Keeping one direction of a positive remainder for a sech-type well in three-dimensional hyperbolic space

(a) A particle in three-dimensional hyperbolic space of curvature −1 has H = −∇² + V with V = −60 sech²r − sech⁴r (ħ²/2m = 1), where r is the distance from a fixed point. E₀ is its lowest energy. Compare V with a solvable potential, then improve that bound by the Cauchy–Schwarz inequality.
(b) As in (a), with V = −60 sech²r − 4 sech⁴r.

Bounds are rounded outwards (lower ones down, upper ones up). Percentages come from the rounded numbers as printed.

(a) The ground state has no node, so work among radial states. Here ∇²ψ = ψ″ + 2ψ′ coth r, with weight sinh²r. Put y = sech²r ∈ (0, 1], so that y′ = −2y tanh r, tanh²r = 1 − y and V = −60y − y².

With the Pöschl–Teller potential V₀ = −255y/4, H₀ has levels eₙ = 1 − (13/2 − 2n)² for n < 13/4, and a continuum from 1. It has φ = (sech r)^(15/2) at energy e₀ = −165/4 and a gap Δ = 22 above it. The remainder P = V − V₀ is nonnegative,
  V − V₀ = 15y/4 − y² = y(15/4 − y) ≥ 0
and dropping it gives E₀ ≥ −165/4.

Keep instead P ≥ |Pφ⟩⟨Pφ|/⟨P⟩ and H₀ ≥ e₀ + Δ(1 − |φ⟩⟨φ|). Their sum exceeds e₀ by at least the lower eigenvalue δ of a 2 × 2 matrix on the span of φ and Pφ, with trace Δ + ⟨P²⟩/⟨P⟩ and determinant Δ⟨P⟩. Averaging over the normalized φ², ⟨yⁿ⁺¹⟩/⟨yⁿ⟩ = (2n + 13)/(2(n + 8)), so ⟨y⟩ = 13/16, ⟨y²⟩ = 65/96, ⟨y³⟩ = 221/384 and ⟨y⁴⟩ = 4199/8448. Then
  ⟨P⟩ = ⟨15y/4 − y²⟩ = 195/64 − 65/96 = 455/192
  ⟨P²⟩ = ⟨225y²/16 − 15y³/2 + y⁴⟩ = 4875/512 − 1105/256 + 4199/8448 = 96343/16896
  trace = 22 + (96343/16896)/(455/192) = 75171/3080 and determinant = 5005/96
so E₀ ≥ −165/4 + δ = −165/4 + 75171/6160 − √((75171/6160)² − 5005/96) > −38.88460. From above, φ itself gives E₀ ≤ −165/4 + 455/192 = −7465/192 < −38.88020.

Take ψ = (1 + y/3)φ with φ = sech⁷r, so that ψ′/φ = (−7 − 3y) tanh r. Averaging over the normalized φ², ⟨yⁿ⁺¹⟩/⟨yⁿ⟩ = 2(n + 6)/(2n + 15), so ⟨y⟩ = 4/5, ⟨y²⟩ = 56/85, ⟨y³⟩ = 896/1615 and ⟨y⁴⟩ = 768/1615. Then
  norm = ⟨1 + 2y/3 + y²/9⟩ = 1 + 8/15 + 56/765 = 1229/765
  kinetic = ⟨49 − 7y − 33y² − 9y³⟩ = 49 − 28/5 − 1848/85 − 8064/1615 = 5383/323
  potential = ⟨−60y − 41y² − 22y³/3 − y⁴/9⟩ = −48 − 2296/85 − 19712/4845 − 256/4845 = −25560/323
and E₀ ≤ (5383/323 − 25560/323)/(1229/765) < −38.88334.

So −38.88460 ≤ E₀ ≤ −38.88334, a gap of 0.0057% of the zero-point energy (22.1). Numerically (uncertified) E₀ ≈ −38.884093. On the same scale the lower bounds −41.25000 and −38.88460 miss it by 11% and 0.0023%, and the upper bounds −38.88020 and −38.88334 by 0.018% and 0.0034%. The projection recovers 99.98% of what dropping P lost.

(b) Put y = sech²r ∈ (0, 1], so that y′ = −2y tanh r, tanh²r = 1 − y and V = −60y − 4y².

With the Pöschl–Teller potential V₀ = −255y/4, H₀ has levels eₙ = 1 − (13/2 − 2n)² for n < 13/4, and a continuum from 1. It has φ = (sech r)^(15/2) at energy e₀ = −165/4 and a gap Δ = 22 above it. The remainder P = V − V₀ + 1/4 is nonnegative,
  V − V₀ + 1/4 = 1/4 + 15y/4 − 4y² = (1 − y)(1/4 + 4y) ≥ 0
and dropping it gives E₀ ≥ −165/4 − 1/4 = −83/2.

Averaging over the normalized φ², ⟨yⁿ⁺¹⟩/⟨yⁿ⟩ = (2n + 13)/(2(n + 8)), so ⟨y⟩ = 13/16, ⟨y²⟩ = 65/96, ⟨y³⟩ = 221/384 and ⟨y⁴⟩ = 4199/8448. Then
  ⟨P⟩ = ⟨1/4 + 15y/4 − 4y²⟩ = 1/4 + 195/64 − 65/24 = 113/192
  ⟨P²⟩ = ⟨1/16 + 15y/8 + 193y²/16 − 30y³ + 16y⁴⟩ = 1/16 + 195/128 + 12545/1536 − 1105/64 + 4199/528 = 7439/16896
  trace = 22 + (7439/16896)/(113/192) = 226207/9944 and determinant = 1243/96
so E₀ ≥ −83/2 + δ = −83/2 + 226207/19888 − √((226207/19888)² − 1243/96) > −40.91582. From above, φ itself gives E₀ ≤ −83/2 + 113/192 = −7855/192 < −40.91145.

Take ψ = (1 + 2y/3)φ with φ = sech⁷r, so that ψ′/φ = (−7 − 6y) tanh r. Averaging over the normalized φ², ⟨yⁿ⁺¹⟩/⟨yⁿ⟩ = 2(n + 6)/(2n + 15), so ⟨y⟩ = 4/5, ⟨y²⟩ = 56/85, ⟨y³⟩ = 896/1615 and ⟨y⁴⟩ = 768/1615. Then
  norm = ⟨1 + 4y/3 + 4y²/9⟩ = 1 + 16/15 + 224/765 = 361/153
  kinetic = ⟨49 + 35y − 48y² − 36y³⟩ = 49 + 28 − 2688/85 − 32256/1615 = 41027/1615
  potential = ⟨−60y − 84y² − 32y³ − 16y⁴/9⟩ = −48 − 4704/85 − 28672/1615 − 4096/4845 = −118160/969
and E₀ ≤ (41027/1615 − 118160/969)/(361/153) < −40.91433.

So −40.91582 ≤ E₀ ≤ −40.91433, a gap of 0.0065% of the zero-point energy (23.1). Numerically (uncertified) E₀ ≈ −40.915012. On the same scale the lower bounds −41.50000 and −40.91582 miss it by 2.5% and 0.0035%, and the upper bounds −40.91145 and −40.91433 by 0.015% and 0.0030%. The projection recovers 99.9% of what dropping P lost.